Moment hierarchy for the spin-1/2 XYZ model in a field on the square-hexagon-dodecagon lattice with centred hexagons, J = (1, 1, 1, 1), η = 0.8, Δ = 0.4, h = 3

Spins 1/2 with Pauli matrices X, Y, Z sit on the infinite square-hexagon-dodecagon lattice with centred hexagons. Its 2D cell has 14 sites (A1, A2, B1 to B12), and B8(0,1) is B8 shifted by (0,1) cells. Each cell's 30 bonds form four symmetry classes:
class 1, J₁ = 1: B1–B6, B2–B5, B3–B11, B4–B10, B7–B12, B8–B9 (making dimers)
class 2, J₂ = 1: B1–B8(0,1), B2–B3, B4–B7(−1,0), B5–B11, B6–B9(0,1), B10–B12(−1,0) (making dimers)
class 3, J₃ = 1: B1–B2, B3–B4, B5–B12, B6–B7, B8–B10, B9–B11 (making dimers)
class 4, J₄ = 1: A1–B1, A1–B2, A1–B5, A1–B6, A1–B7, A1–B12, A2–B3, A2–B4, A2–B8, A2–B9, A2–B10, A2–B11 (spokes, making six-arm stars)
H = Σ J (XᵢXⱼ + η YᵢYⱼ + Δ ZᵢZⱼ) − h Σ Zᵢ counts each bond once, with η = 0.8, Δ = 0.4 and h = 3. Bound the ground-state energy per site, e.

Bounds and proved ranges are rounded outwards (lower ends down, upper ends up), and the levels in the term-by-term sum down. Gaps and percentages come from the printed numbers.

Let x₁, x₂, x₃, x₄ be the means of ⟨XX⟩ over each class, y₁, y₂, y₃, y₄ those of ⟨YY⟩ over each class, z₁, z₂, z₃, z₄ those of ⟨ZZ⟩ over each class and m(A), m(B) those of ⟨Z⟩ over each letter's sites. Then e = (3/7)x₁ + (3/7)x₂ + (3/7)x₃ + (6/7)x₄ + (12/35)y₁ + (12/35)y₂ + (12/35)y₃ + (24/35)y₄ + (6/35)z₁ + (6/35)z₂ + (6/35)z₃ + (12/35)z₄ − (3/7)m(A) − (18/7)m(B). Let each bond take the field 0.5 |J| from an A site and 0.75 |J| from a B site. One bond splits into blocks with ZZ = −1 and 1, with levels −2.2, 1.4, 0.4 ± √2.29 in classes 1, 2 and 3; −0.4 ± √3.3025, 0.4 ± √1.6025 in class 4. Term by term, e ≥ −(9/7) × 2.2 − (6/7) × 2.2173 > −4.7292.

Any state bounds e from above. These repeat a unit along the given cell vectors, perhaps with commuting or disjoint gates on top, so that interval arithmetic can evaluate them on the infinite lattice.
optimized unit | repeated by | e ≤
14 unentangled spins | (1,0) (0,1) | −2.4040
14 spins with 30 commuting gates exp(−iθSᶻSᶻ), one a bond, in local axes | (1,0) (0,1) | −2.4682
one 14-site cluster | (1,0) (0,1) | −2.4653
one 14-site cluster joined by two 4-site gates | (1,0) (0,1) | −2.4886

The matrix ⟨P†Q⟩ over any list of operators is positive semidefinite in every state. A ground state averaged over symmetries keeps its energy, so entries can be equated under translations and 12 point operations, and many vanish or coincide by spin symmetries and time reversal. Optimizing over the remaining entries, or moments, is a semidefinite program, whose dual certificate is verified in interval arithmetic. Lists are centred on A1 and B1, with 1 included, and reach is the sum of an operator's sites' distances from the centre, in bonds. For example, with A1, B1, B2, B5 as sites 0 to 3, the matrix's real part includes
P \ Q | X₀ | X₁ | X₂ | iZ₀Y₂ | iZ₀Y₃
X₀ | 1 | x₄ | x₄ | y₄ | y₄
X₁ | x₄ | 1 | x₃ | 0 | 0
X₂ | x₄ | x₃ | 1 | −z₄ | 0
iZ₀Y₂ | y₄ | 0 | −z₄ | 1 | y₁
iZ₀Y₃ | y₄ | 0 | 0 | y₁ | 1

rung | operators added (how many at each centre) | moments | e ≥ | relative gap to −2.4886 | seconds
1 | X, Y, Z to reach 1 (21+15); H's own bond strings to reach 1 (18+12) | 67 | −2.7478 | 10% | <0.1
2 | X, Y, Z to reach 2 (39+36); H's own bond strings to reach 2 (36+18) | 256 | −2.7200 | 9.3% | <0.1
3 | other Pauli strings on bonds to reach 2 (72+36) | 440 | −2.6006 | 4.5% | 0.2
4 | products of spins two steps apart to reach 2 (135+99) | 1311 | −2.5354 | 1.9% | 1
5 | X, Y, Z to reach 3 (66+63); H's own bond strings to reach 3 (54+48); three-spin products to reach 2 (405+162) | 4284 | −2.5198 | 1.3% | 31
Three-spin products live on connected triples.

Starting from rung 4's −2.5354, each group of operators is either dropped or extended by one shell, and the extensions' gains were used to choose rung 5:
operators | e ≥ if dropped | next reach (how many) | moments | e ≥ if extended
X, Y, Z | −2.5458 | 3 (66+63) | 1889 | −2.5307
H's own bond strings | −2.5478 | 3 (54+48) | 1899 | −2.5316
other Pauli strings on bonds | −2.5472 | 3 (108+96) | 2096 | −2.5302
products of spins two steps apart | −2.6006 | 3 (243+162) | 2189 | −2.5285
three-spin products | absent | 2 (405+162) | 1538 | −2.5291
Dropping products of spins two steps apart costs most, 0.0652 or 139% of that rung's gap. Of the extensions that were run, that of products of spins two steps apart gains most, 0.0069 or 15% of that rung's gap. Adding other Pauli strings on bonds gained 0.1194 at first, but only 0.0118 of that is lost by dropping them now.

Rung 5 raises the −4.7292 found by hand to −2.5198, with a separate certificate that isn't printed. So −2.5198 ≤ e ≤ −2.4886, which is 0.0846 to 0.1158 below the unentangled state's −2.4040. Diagonalizing 14 sites with periods (1,0) (0,1) gives an uncertified −2.5078. Minimizing and maximizing a mean under rung 4 and e ≤ −2.4886 bounds it too.
symmetry-averaged mean | rung 5, uncertified | best trial state | proved range
x₁ | −0.560 | −0.618 | −0.758 to −0.195
x₂ | −0.578 | −0.613 | −0.770 to −0.284
x₃ | −0.555 | −0.605 | not run
x₄ | −0.018 | 0.006 | not run
y₁ | −0.262 | −0.205 | not run
y₂ | −0.294 | −0.200 | not run
y₃ | −0.252 | −0.177 | not run
y₄ | −0.024 | −0.013 | not run
z₁ | 0.102 | 0.139 | not run
z₂ | 0.078 | 0.137 | not run
z₃ | 0.103 | 0.147 | not run
z₄ | 0.456 | 0.510 | not run
m(A) | 0.947 | 0.996 | not run
m(B) | 0.499 | 0.513 | 0.324 to 0.680
XX on A1–B3 (2 steps) | 0.008 | not run | −0.172 to 0.254
XX on A1–A2 (3 steps) | 0.038 | not run | −0.875 to 0.825
XX on A1–B4 (3 steps) | −0.019 | not run | −0.469 to 0.406
XX on A1–B8 (4 steps) | −0.007 | not run | not run
XX on A1–B2(1,0) (4 steps) | 0.001 | not run | not run

At other values of h, rung 4 and a state with commuting gates, its repeating unit and angles chosen afresh for each row, give these bounds, beside some of the rung's uncertified means:
h | e ≥ | e ≤ | relative gap | m(A) | m(B) | XX on A1–B3
0 | −1.7842 | −1.5821 | 13% | 0.00 | 0.00 | 0.12
1 | −1.8524 | −1.6839 | 10% | 0.24 | 0.14 | 0.12
2 | −2.0958 | −1.9804 | 5.8% | 0.69 | 0.28 | 0.08
4 | −3.2088 | −3.1846 | 0.76% | 1.00 | 0.76 | 0.001
5 | −4.1489 | −4.1474 | 0.036% | 1.00 | 1.00 | 0.01
7 | −6.1464 | −6.1460 | 0.0065% | 1.00 | 1.00 | 0.003